TM gap above band 4 of a hexagonal photonic crystal of round rods, with plane group p31m

Light in the plane of an infinite crystal obeys −∇²E = (2πν)² εE, for the field perpendicular to the plane, where ν is 1 over the vacuum wavelength. The cell is spanned by two unit vectors 120° apart. With centres in fractional coordinates, ε = 12 in discs of radius 0.05 centred at (0, 1/2), (1/2, 0) and (1/2, 1/2); ε = 12 in discs of radius 0.04 centred at (0, 0.2), (0.2, 0) and (0.8, 0.8); and ε = 1 elsewhere. Bound max ν₄(k) and min ν₅(k) over the Brillouin zone.

Bounds, including that on |k|, are rounded outwards (lower ones down, upper ones up). So are the percentages that bound gap/midgap, which come from the printed bounds on ν.

Wave vectors are listed in the reciprocal basis, so exp(2πi G·r) is periodic for integers G = (h, j), and |G|² = (4/3)[h² + hj + j²]. The discs fill f = 3×π×0.05²/(√3/2) ≈ 0.02721 and 3×π×0.04²/(√3/2) ≈ 0.01741 of the cell. So ε has mean 1.491 and Fourier coefficients 11 × Σ f F S, where F = 2J₁(x)/x at x = 2π|G| × radius, and S is the mean of exp(−2πi G·r) over the centres. These are the first few, with each entry calculated from unrounded values:

G | G² | x | F | S | coefficient
(1, 0) | 4/3 | 0.36, 0.29 | 0.984, 0.990 | −0.333, 0.539 | 0.004
(1, 1) | 4 | 0.63, 0.50 | 0.951, 0.969 | −0.333, −0.064 − 0.438i | −0.107 − 0.081i
(2, 0) | 16/3 | 0.73, 0.58 | 0.936, 0.958 | 1, −0.206 | 0.242
(2, 1) | 28/3 | 0.96, 0.77 | 0.889, 0.928 | −0.333, −0.436 − 0.709i | −0.166 − 0.126i
(3, 0) | 12 | 1.09, 0.87 | 0.859, 0.908 | −0.333, −0.206 | −0.122
(2, 2) | 16 | 1.26, 1.01 | 0.815, 0.879 | 1, −0.436 − 0.709i | 0.171 − 0.119i
(3, 1) | 52/3 | 1.31, 1.05 | 0.801, 0.869 | −0.333, −0.064 − 0.438i | −0.090 − 0.073i

Write [g] for a function's matrix in the kept plane waves. Ritz's method, with [ε], gives upper bounds. By Cauchy–Schwarz, multiplication by a positive g is at least the operator that is [1/g]⁻¹ on those waves and 0 on the rest. Apply that to g = c − ε, with a constant c > 12. The omitted waves then decouple and see ε = c. So replacing [ε] by c − [1/g]⁻¹ gives lower bounds, so long as each omitted wave has |k + G|² ≥ cν².

Symmetry and time reversal leave 1/12 of the zone, a triangle with corners Γ = (0, 0), M = (1/2, 0) and K = (1/3, 1/3). There |k| ≤ 0.667, so c = (least omitted |G| − 0.667)²/1.07², rounded down, serves up to ν = 1.07. Where a coarse search puts the edges:

waves | next G² | c | ν₄ at K | ν₅ at Γ | time
13 | 16/3 | 2.35 | ≤ 0.934, no lower bound | ≤ 0.976, no lower bound | 4 ms
43 | 52/3 | 10.6 | ≤ 0.885, no lower bound | ≤ 0.944, no lower bound | 7 ms
121 | 48 | 34.2 | [0.816, 0.853] | [0.877, 0.920] | 52 ms
349 | 388/3 | 100 | [0.8403, 0.8450] | [0.9047, 0.9095] | 0.7 s

With 349 waves, the symmetry points and corners have:

k | vacuum ν² | ν₄ | ν₅
Γ | 0, 4/3 (×6) | [0.841, 0.847] | [0.904, 0.910]
M | 1/3 (×2), 1 (×2), 7/3 (×4) | [0.775, 0.780] | [0.966, 0.973]
K | 4/9 (×3), 16/9 (×3) | [0.840, 0.845] | [0.988, 0.995]

The quadratic form is convex in k. So on a triangle, the top Ritz value in the centre's four lowest states is greatest at a corner, and bounds ν₄ from above. Five triangles give ν₄ ≤ 0.8727, as the worst cell keeps the better bound that the same test gave on a larger cell, from which it was cut:

corners | its ν there | bound kept from a larger cell
Γ, (1/4, 0), (1/12, 1/12) | 0.8668, 0.8071, 0.8242 | –
(1/12, 1/12), (1/4, 0), (1/6, 1/6) | 0.8233, 0.8089, 0.8250 | –
(1/6, 1/6), (1/3, 1/12), K | 0.8255, 0.8168, 0.8643 | –
(1/4, 0), M, (1/6, 1/6) | 0.8015, 0.7871, 0.8450 | –
(1/3, 1/12), M, K | 0.8058, 0.7948, 0.8838 | 0.8727 on (1/6, 1/6), M, K

For ν₅, take the lower-bound form, replace it by its tangent in k at the centre, and add a large penalty, of rank four, on its own four lowest states there. The least eigenvalue is then at most ν₅², and concave in k, so it's least at a corner. Five triangles give ν₅ ≥ 0.8894:

corners | its ν there
Γ, (1/8, 0), (1/12, 1/12) | 0.8894, 0.9116, 0.9132
(1/12, 1/12), (1/4, 0), (1/6, 1/6) | 0.9117, 0.9278, 0.9357
(1/8, 0), (1/4, 0), (1/12, 1/12) | 0.9129, 0.9323, 0.9094
(1/6, 1/6), M, K | 0.9274, 0.9466, 0.9720
(1/4, 0), M, (1/6, 1/6) | 0.9329, 0.9571, 0.9224

Now bisect the worst cell repeatedly, each half keeping its parent's bound if that is better.

triangles | max ν₄ ≤ | min ν₅ ≥ | gap/midgap ≥ | time
1 + 1 | 0.8969 | 0.8310 | not proved | 0.3 s
5 + 5 | 0.8727 | 0.8894 | 1.8% | 1.5 s
20 + 20 | 0.8469 | 0.9047 | 6.5% | 6.5 s
80 + 20 | 0.8461 | 0.9047 | 6.6% | 11 s

So 0.8461 < ν < 0.9047 has no TM mode. Conversely ν₄ ≥ 0.8414 at Γ and ν₅ ≤ 0.9095 there too, which encloses both edges and limits the ratio to 7.8%. Before rounding, the cutoff's uncertainty in those two levels makes up nearly all of the enclosures' combined width. Those two Ritz states hold 63% and 57% of their electric energy where ε = 12.

TE modes fill this gap: band 3 runs from below 0.644 at K to above 1.06 at Γ.

With 151 waves and other sizes:

radius | max ν₄ | min ν₅
0.035, 0.025 | [0.958, 1.028] | [1.015, 1.063]
0.045, 0.035 | [0.851, 0.903] | [0.914, 0.968]
0.055, 0.045 | [0.770, 0.806] | [0.826, 0.868]
0.065, 0.055 | [0.703, 0.727] | [0.753, 0.782]